Weighted clusters for the spin-1/2 ring-exchange model on the centred pyrochlore lattice, J = (1, 0.4), K = 0.2

Spins 1/2 sit on the infinite centred pyrochlore lattice (an extra site inside every tetrahedron). Its 3D cell has six sites (A1 to A4, B1, B2), and A2(0,1,0) is A2 shifted by (0,1,0) cells. Each cell's 20 bonds form two symmetry classes:
class 1, J₁ = 1: A1–A2, A1–A2(0,1,0), A1–A3, A1–A3(1,0,0), A1–A4, A1–A4(0,0,−1), A2–A3, A2–A3(1,−1,0), A2–A4, A2–A4(0,−1,−1), A3–A4, A3–A4(−1,0,−1) (making a connected net)
class 2, J₂ = 0.4: A1–B1, A1–B2, A2–B1(0,−1,0), A2–B2, A3–B1(−1,0,0), A3–B2, A4–B1(0,0,1), A4–B2 (spokes, making a connected net)
H = Σ J Sᵢ·Sⱼ + K Σ R counts each bond once, with K = 0.2 and ħ = 1. Each cell has a term R on the rings A1–A2–A3–A4, A1–A2–A4–A3, A1–A2(0,1,0)–A3(1,0,0)–A4(0,0,−1), A1–A2(0,1,0)–A4(0,0,−1)–A3(1,0,0), A1–A3–A2–A4 and A1–A3(1,0,0)–A2(0,1,0)–A4(0,0,−1). It is the cyclic permutation of the four spins plus its inverse. Bound the ground-state energy per site, e.

Bounds are rounded outwards (lower ones down, upper ones up), and a tiny safety margin can shift even round values. Unless stated otherwise, gaps and percentages come from the printed numbers.

Let c₁, c₂ be the means of ⟨S·S⟩ over each class and r that of ⟨R⟩ over the rings. Then e = 2c₁ + (8/15)c₂ + 0.2 r. One bond has S·S = −3/4, 1/4 at total spin 0, 1, with levels −0.75, 0.25 in class 1; −0.3, 0.1 in class 2. R lies between −2 and 2. Term by term, e ≥ −2 × 0.75 − (4/3) × 0.3 − 0.4 = −2.3000.

Any state bounds e from above. These repeat a unit along the given cell vectors, perhaps with commuting or disjoint gates on top, so that interval arithmetic can evaluate them on the infinite lattice.
optimized unit | repeated by | e ≤
six unentangled spins | (1,0,0) (0,1,0) (0,0,1) | −0.2159
one 12-site cluster | (1,0,0) (0,1,2) (0,1,0) | −0.3293
one 12-site cluster joined by two 4-site gates | (1,0,0) (1,−1,1) (0,1,1) | −0.3722

For Anderson's cluster bound, spread one cell's total couplings, 12 for c₁, 3.2 for c₂ and 1.2 for r, over the matching terms in a cluster, to make an operator W. Averaged over its symmetry copies, ⟨W⟩ = 6e in the ground state, so e ≥ λ/6 for its lowest eigenvalue λ. The weights can be tuned, and other terms added with weights that cancel over equivalent places, since neither changes that average. These are six of 48 clusters tried with tuned weights, each the best trade-off of bound and simplicity in its size range, except III, picked as a weaker contrast:
I, a tetrahedron with three of its 13 neighbours: A1, A2, A4, B2, A3, A1(0,−1,0), A4(0,−1,−1)
II, A1 with its eight neighbours: A1, B1, B2, A2, A3, A4, A2(0,1,0), A3(1,0,0), A4(0,0,−1)
III, B1 with its four neighbours and four further sites: B1, A1, A2(0,1,0), A3(1,0,0), A4(0,0,−1), B2, B2(1,0,0), B2(0,1,0), B2(0,0,−1)
IV, A1 with its eight neighbours and one further site: A1, B1, A2(0,1,0), A3(1,0,0), A4(0,0,−1), B2, A2, A3, A4, B1(0,−1,0)
V, a triangle with its ten neighbours: A1, A2, B2, A3, A4, B1, B1(0,−1,0), A1(0,−1,0), A2(0,1,0), A3(1,0,0), A4(0,0,−1), A3(1,−1,0), A4(0,−1,−1)
VI, a triangle with its ten neighbours and two further sites: A1, A2, B2, A3, A4, B1, B1(0,−1,0), A1(0,−1,0), A2(0,1,0), A3(1,0,1), A4(−1,0,−1), A3(1,0,0), A4(0,0,−1), A3(1,−1,0), A4(0,−1,−1)

The table has certified lower bounds on e, with the number of free weights in brackets. The gap is from a row's best bound to the best trial state's energy, relative to 0.4222, that state's depth below the infinite-temperature energy 0.05.
cluster | sites | bonds by class | equal weights | tuned weights | added pair terms | added four-site terms | gap | seconds
I | 7 | 9+4 | −0.5445 | −0.4767 (7) | −0.4767 (8) | −0.4745 (32) | 24% | 0.2
II | 9 | 12+8 | −0.4810 | −0.4512 (2) | none free | −0.4475 (4) | 18% | 0.3
III | 9 | 6+8 | −0.5615 | −0.5001 (1) | none free | none free | 30% | 0.2
IV | 10 | 12+9 | −0.4986 | −0.4512 (14) | −0.4512 (23) | −0.4469 (211) | 18% | 4
V | 13 | 18+12 | −0.4736 | −0.4453 (11) | −0.4446 (17) | not run | 17% | 3
VI | 15 | 20+12 | −0.5521 | −0.4453 (12) | −0.4445 (26) | not run | 17% | 50
On VI, tuned weights close 59% of the gap from −0.5521 and added pair terms 0.44%. The 7 sites of I beat the 9 of III by 0.0256.

Number the sites of V from 1 to 13. Each row's terms share its weight evenly.
for | terms | equal weight | mean in a ground state of that W | tuned weight
c₁ | 1–2 | 2/3 | −0.445 | 1.263
c₁ | 1–4, 1–5, 2–4, 2–5 | 8/3 | 0.000 | 3.381
c₁ | 1–9, 2–8 | 4/3 | −0.076 | 1.423
c₁ | 1–10, 1–11, 2–12, 2–13 | 8/3 | −0.148 | 2.845
c₁ | 4–5 | 2/3 | −0.750 | 0.519
c₁ | 8–12, 8–13, 9–10, 9–11 | 8/3 | −0.298 | 1.713
c₁ | 10–11, 12–13 | 4/3 | −0.153 | 0.856
c₂ | 1–3, 2–3 | 8/15 | −0.126 | 1.062
c₂ | 1–6, 2–7 | 8/15 | 0.135 | 0.645
c₂ | 3–4, 3–5 | 8/15 | 0.000 | 0.549
c₂ | 6–9, 7–8 | 8/15 | −0.103 | 0.315
c₂ | 6–10, 6–11, 7–12, 7–13 | 16/15 | −0.202 | 0.629
r | 1–2–4–5, 1–2–5–4, 1–4–2–5 | 0.4 | −0.203 | 0.397
r | 1–9–10–11, 1–9–11–10, 1–10–9–11, 8–2–12–13, 8–2–13–12, 8–12–2–13 | 0.8 | −0.252 | 0.803
Equal weights let c₁ be −0.750 on 4–5 but 0.000 on the equivalent 1–4. Tuning gives these two terms the weights 0.52 and 0.85, and both means become −0.164 in a mixture of the tuned W's lowest states. For total Sᶻ = 1/2, 3/2, 5/2, 7/2, 9/2, W's lowest levels are −2.6718, −2.6714, −2.6714, −2.4674, −2.1738, and no other sector goes below the least of them. With these rounded weights, interval Cholesky factorization proves W ≥ −2.6719, so e ≥ −0.4454. The table's −0.4453 comes from a separate certificate, with the weights tuned to seven decimals.

That optimum still tells apart operators that the lattice makes equivalent. Added terms equalize the sets (a), (b) and (c) in turn.
set | added terms | mean just before its turn | weight
(a) | S·S on 1–7, 2–6 | 0.060 | 0.058
(a) | S·S on 3–8, 3–9 | 0.031 | −0.04
(a) | S·S on 3–10, 3–11, 3–12, 3–13 | 0.025 | −0.08
(a) | S·S on 4–6, 4–7, 5–6, 5–7 | 0.015 | 0.062
(b) | S·S on 1–12, 1–13, 2–10, 2–11 | 0.037 | 0.152
(b) | S·S on 4–8, 4–9, 5–8, 5–9 | 0.009 | −0.076
(b) | S·S on 4–11, 4–13, 5–10, 5–12 | 0.024 | −0.076
(c) | S·S on 1–8, 2–9 | 0.014 | 0.076
(c) | S·S on 4–10, 4–12, 5–11, 5–13 | −0.046 | −0.076
The 14 earlier weights are now 1.351, 3.75, 1.311, 2.623, 0.646, 1.546, 0.773, 0.981, 0.674, 0.544, 0.334, 0.667, 0.56, 0.64. With this rounding, W ≥ −2.6675, so e ≥ −0.4446, a gain of 0.0008. With unrounded weights, the three steps bring 21%, 13% and 66% of the gain.

The best lower bound is the table's entry for VI with added pair terms, whose certificate isn't printed. So −0.4445 ≤ e ≤ −0.3722, which is 0.1563 to 0.2286 below the unentangled state's −0.2159.
uncertified mean | optimum of cluster VI | best trial state | difference × coefficient in e
c₁ | −0.1662 | −0.1264 | 0.0796
c₂ | −0.0868 | −0.0711 | 0.0084
r | −0.3285 | −0.4083 | −0.0160
The last column adds up to 0.0720, which differs from cluster VI's gap of 0.0723 owing to rounding.

Retuning cluster V, without added terms, at other values of K gives these bounds, beside its uncertified means:
K | e ≥ | c₁ | c₂ | r
−0.4 | −0.4773 | 0.23 | −0.34 | 1.91
−0.2 | −0.3563 | −0.17 | −0.06 | −0.08
0 | −0.3900 | −0.18 | −0.05 | −0.23
0.4 | −0.5369 | −0.11 | −0.18 | −0.56
0.6 | −0.6549 | −0.10 | −0.18 | −0.61
1 | −0.9037 | −0.09 | −0.17 | −0.63
Used as a trial state at another K, the original ground state has energy e + (r)(K − 0.2), which can't be below that row's bound. Since e ≤ −0.3722, K = 1 gives r ≥ (−0.9037 + 0.3722)/0.8 ≥ −0.665 and K = −0.2 gives r ≤ (−0.3563 + 0.3722)/(−0.4) ≤ −0.039.